A Delsarte–Yudin test of the harmonic frame {0, 1, 4, 15, 20, 22} modulo 28 as a ground state of 1/r on ℂP⁵

N = 28 pure states of a system with 6 levels act as classical particles. Unit vectors x and y have the distance r = √(1 − |⟨x,y⟩|²). The energy E sums 1/r over all 378 pairs, and E₀ is its minimum. The candidate is the states with amplitudes ω^(ja)/√6, where ω = exp(2πi/28), a runs over 0, 1, 4, 15, 20, 22, and j = 0, …, 27.

Bounds are rounded outwards (lower ones down, upper ones up). Unlike other decimals, differences from a bound (also as percentages) use its printed value.

Among the a, the differences 1, 2, …, 14 modulo 28 occur 1, 1, 1, 1, 1, 1, 2, 1, 1, 1, 1, 1, 1, 2 times. So |Σ ω^(ja)|² = 4, 4, 4, 8, 4, 4, 4, 8, 4, 4, 4, 8, 4, 4 for j = 1, …, 14, and dividing by 36 gives the squared overlaps.

With t = |⟨x,y⟩|², a pair has f(t) = 1/(1 − t)^(1/2). The zonal polynomials of ℂP⁵ are P₁ = (6t − 1)/5, P₂ = (28t² − 14t + 1)/15, P₃ = (120t³ − 108t² + 24t − 1)/35, … Decimals are calculated from unrounded values, and then rounded.
t | partners n | f | P₁ | P₂ | P₃
1/9 | 21 | 1.06066 | −1/15 | −17/1215 | 121/8505
2/9 | 6 | 1.133893 | 1/15 | −59/1215 | 11/1215
So E/N = ½ Σ n f = 14.53861. The candidate's structure factors S_k = 1 + Σ n P_k are S₁ = 0, S₂ = 56/135, S₃ = 548/405, so it's a 1-design. Any configuration's S_k are sums of squares, and for h = Σ c_k P_k,
2E/N = 28c₀ − h(1) + Σ n (f − h) + Σ_(k≥1) c_k S_k.
A bound needs h ≤ f and c₁, c₂, … ≥ 0.

Interpolating f at its own 1/9, 1/9, 2/9, 2/9 gives Newton coefficients 1.06066, 0.5966213, 0.5623009, 0.5957048, and h = 1.109222 + 0.6717794 P₁ + 0.446613 P₂ + 0.1737472 P₃. It proves E₀/N ≥ 14.3284, and misses the candidate by (c₂S₂ + c₃S₃)/2 ≈ 0.210.

With S₁ = 0 the 27 partners have the mean t = 11/81, so Jensen's inequality suggests a tangent there. At t = 11/81, f = 1.075706 and f′ = 0.6223726, so the tangent is h = 1.094915 + 0.5186438 P₁. The slack f − h = (t − 11/81)² f⁽²⁾(ξ)/2 is nonnegative, like every derivative of f. Hence E₀/N ≥ (28c₀ − h(1))/2 ≈ (28 × 1.094915 − 1.613559)/2, and
14.5220 ≤ E₀/N ≤ 14.5387.

These bounds differ by 0.0167, which is 3.6% of the 0.461 saved over random positions. Of the slack, 20.4% comes from t = 1/9 and 79.6% from t = 2/9. The candidate is not a ground state: numerical descent reaches a verified E/N ≤ 14.5248, which is below the candidate's E/N by 0.0138, or 83% of the gap. So 14.5220 ≤ E₀/N ≤ 14.5248.